Thermal correlation of the spin-½ Heisenberg antiferromagnet on the diamond chain at T = 6

The infinite diamond chain has sites A, B and C in each cell (x). The bonds are A–B, A–B(−1), A–C, A–C(−1) and their translates, where a bare letter means cell 0. Each site has Pauli matrices σ = (X, Y, Z), and H is the sum of σᵢ·σⱼ over bonds. Bound ⟨Z₁Z₂⟩, where spin 1 is on A and spin 2 is on B, in any equilibrium state at temperature T = 6 that has all of H's symmetries.

Bounds are rounded outwards (lower ones down, upper ones up), unless marked "about". Gaps come from the printed numbers.

In equilibrium no local operator a can lower the free energy, which gives the energy–entropy balance ⟨a†[H,a]⟩/T ≥ ⟨a†a⟩ ln(⟨a†a⟩/⟨aa†⟩). The right side is convex, and so at least its tangent (1 + t)⟨a†a⟩ − c⟨aa†⟩ whenever c ≥ eᵗ.

Number the nearby sites 3 = B(−1), 4 = C, 5 = C(−1), 6 = A(1). Then [H, Z₁] = −2iY₁X₂ + 2iX₁Y₂ − 2iY₁X₃ + 2iX₁Y₃ − 2iY₁X₄ + 2iX₁Y₄ − 2iY₁X₅ + 2iX₁Y₅, and so on. Symmetry, with complex conjugation, reduces the averages needed below to m₁ = ⟨Z₁Z₂⟩, m₂ = ⟨Z₁Z₆⟩, m₃ = ⟨Z₂Z₃⟩, m₄ = ⟨Z₂Z₄⟩ and m₅ = ⟨Z₂Z₅⟩. Each inequality is scaled to whole numbers.

For a lower bound:
a = X₂ − X₁ − iY₁Z₂ + iZ₁Y₂ has ⟨a†a⟩ = 4 − 12m₁, ⟨aa†⟩ = 4 + 4m₁ and ⟨a†[H,a]⟩ = 16 − 96m₁ + 12m₂ + 12m₃ + 12m₄ + 12m₅, and with t = 3/2, c = 9/2 gives 16 + 48m₁ + 3m₂ + 3m₃ + 3m₄ + 3m₅ ≥ 0.
The positive operator (1 − X₁X₆)(1 − Y₁Y₆) gives 1 − 3m₂ ≥ 0.
The positive operator (1 − X₂X₅)(1 − Y₂Y₅) gives 1 − 3m₅ ≥ 0.
The positive operator (1 − X₂X₄)(1 − Y₂Y₄) gives 1 − 3m₄ ≥ 0.
The positive operator (1 − X₂X₃)(1 − Y₂Y₃) gives 1 − 3m₃ ≥ 0.
Added with weights 1, 1, 1, 1, 1, these make 20 + 48m₁ ≥ 0. So m₁ ≥ −5/12, about −0.417.

For an upper bound:
a = X₁X₂ + Y₁Y₂ + Z₁Z₂ has ⟨a†a⟩ = 3 − 6m₁, ⟨aa†⟩ = 3 − 6m₁ and ⟨a†[H,a]⟩ = −48m₁ + 12m₂ + 12m₃ + 12m₄ + 12m₅, and with t = 0, c = 1 gives −4m₁ + m₂ + m₃ + m₄ + m₅ ≥ 0.
a = X₂ − X₁ + iY₁Z₂ − iZ₁Y₂ has ⟨a†a⟩ = 4 + 4m₁, ⟨aa†⟩ = 4 − 12m₁ and ⟨a†[H,a]⟩ = −16 − 64m₁ − 4m₂ − 4m₃ − 4m₄ − 4m₅, and with t = −1/4, c = 11/14 gives −53 − 485m₁ − 14m₂ − 14m₃ − 14m₄ − 14m₅ ≥ 0.
Added with weights 13, 1, these make −53 − 537m₁ − m₂ − m₃ − m₄ − m₅ ≥ 0. As no m exceeds 1 in size, m₁ ≤ −49/537, about −0.091.

Imposing this for every a on k connected sites, at 12 equally spaced t up to ±1.375, with stationarity and positive density matrices on k + 1 sites, is a semidefinite program. Gaps are relative to the size of a 14-site cluster's uncertified −0.18.
k | shapes of k sites | unknown averages | m₁ ≥ | m₁ ≤ | gap | time
1 | 2 | 1 | −1.000 | 0.003 | 557% | 0.1 s
2 | 1 | 5 | −0.393 | −0.100 | 163% | 0.1 s
3 | 4 | 21 | −0.281 | −0.123 | 88% | 1 s

At k = 3, the range is [−0.556, 0.334] without the balance inequalities, [−0.556, −0.123] with only the negative t, [−0.282, −0.096] with only the positive t, and [−0.283, −0.119] with four t up to ±1.125. Leaving out stationarity changes neither end by as much as 0.001. At other temperatures, with the t spaced to suit, it is [−0.049, −0.039] at T = 24, [−0.113, −0.073] at T = 12, [−0.530, −0.176] at T = 3 and [−0.554, −0.220] at T = 3/2.